A strict-correlation bound on the ground state of three electrons hopping on 8 sites of a square lattice

A finite lattice model has three spin-polarized electrons, at most one per site. The sites are A (0,0), B (1,0), C (2,0), D (0,1), E (1,1), F (0,2), G (1,2), H (0,3):

  A B C
  D E
  F G
  H

The Coulomb pair energy 36/r is rounded to w = 36, 25, 18, 16, 13, 12, 11, 10 at squared distances r² = 1, 2, 4, 5, 8, 9, 10, 13. An attraction −w to G (−50 on the site itself) gives the rounded site energies v = A −16, B −18, C −16, D −25, E −36, F −36, G −50, H −25. With n_i counting the particles on site i, the Hamiltonian is Ĥ = T + Σ v_i n_i + W, where W is the total repulsion and T hops with amplitude −t = −10 along the bonds AB, AD, BC, BE, DE, DF, EG, FG, FH. E₀ is its lowest eigenvalue.

Bounds are rounded outwards (lower ones down, upper ones up). Gaps come from the printed numbers.

The pair energies are
   B  C  D  E  F  G  H
A 36 18 36 25 18 16 12
B    36 25 36 16 18 11
C       16 25 13 16 10
D          36 36 25 18
E             25 36 16
F                36 36
G                   25

Upper bounds. Without hopping, the best configuration (list of occupied sites) is CGH, with repulsion 16 + 10 + 25 = 51 and site energy −91, so E₀ ≤ −40. A trial vector from diagonalizing 56 states gives E₀ ≤ −72.50, with ⟨n⟩ = A 0.23, B 0.42, C 0.22, D 0.11, E 0.22, F 0.39, G 0.82, H 0.59. Gaps are relative to the 32.50 that hopping gains.

Lower bounds. For any potential u, Ĥ = (T + Σ (v_i + u_i) n_i) + (W − Σ u_i n_i). The first part describes free fermions, and is at least the sum of its lowest filled levels, which are rounded down here. The second is classical, and is at least its minimum over the 56 configurations.
1. Take u = 0. The filled levels sum to −61.77 − 42.50 − 40.75 = −145.02. The classical minimum is 40, at ACH. So E₀ ≥ −105.02 (gap 100%).
2. Take u = −v, which leaves bare hopping. The filled levels sum to −25.24 − 14.42 − 5.67 = −45.33. The classical minimum is 51 − 91 = −40, at CGH. So E₀ ≥ −85.33 (gap 39%).
3. Take the mean field of the trial occupations, Σ_{j≠i} w_ij ⟨n_j⟩, rounded and shifted: u = (6, 4, 1, 25, 29, 24, 4, 0). The filled levels sum to −51.82 − 31.06 − 29.93 = −112.81. The classical minimum is 68 − 59 = 9, at AEF (tied with CEF). So E₀ ≥ −103.81 (gap 96%).
4. Maximize over u, which is Kohn–Sham theory with the strictly correlated functional, and round: u = (5, 6, 0, 20, 28, 27, 29, 11). The filled levels sum to −36.48 − 27.81 − 19.42 = −83.71. The classical minimum is 68 − 60 = 8, at AEF (tied with AGH, BFG, BGH, CDG, CEF and DGH). So E₀ ≥ −75.71 (gap 9.9%).

Before u is rounded, mixtures of the free ground states and of the classical minima share one density, A 0.27, B 0.43, C 0.24, D 0.19, E 0.26, F 0.39, G 0.74, H 0.48 (uncertified). The determinant of the filled levels is itself a trial state, with energy at most −70.6. The gap of 3.21 has two sources: the trial vector lies 0.85 above step 4's sum of levels and 2.36 above its classical minimum. Eight of the vector's likeliest configurations are
configuration | repulsion W | Σu | W − Σu above its minimum | probability
BGH | 18 + 11 + 25 = 54 | 46 | 0 | 0.198
BFG | 16 + 18 + 36 = 70 | 62 | 0 | 0.131
AGH | 16 + 12 + 25 = 53 | 45 | 0 | 0.105
CGH | 16 + 10 + 25 = 51 | 40 | 3 | 0.082
CFG | 13 + 16 + 36 = 65 | 56 | 1 | 0.065
AFG | 18 + 16 + 36 = 70 | 61 | 1 | 0.060
EGH | 36 + 16 + 25 = 77 | 68 | 1 | 0.050
DGH | 25 + 18 + 25 = 68 | 60 | 0 | 0.036

Changing the hopping, with u optimized anew and each gap relative to that hopping's gain:
t | E₀ ≥, with u = 0 | E₀ ≥, best u | E₀ ≤ | gap
1 | −82.4 | −41.288 | −41.157 | 11%
2 | −83.3 | −44.10 | −43.53 | 16%
8 | −98.1 | −67.23 | −64.52 | 11%
10 | −105.1 | −75.71 | −72.50 | 9.9%
20 | −145.4 | −119.60 | −114.71 | 6.5%
80 | −412.7 | −389.26 | −381.71 | 2.2%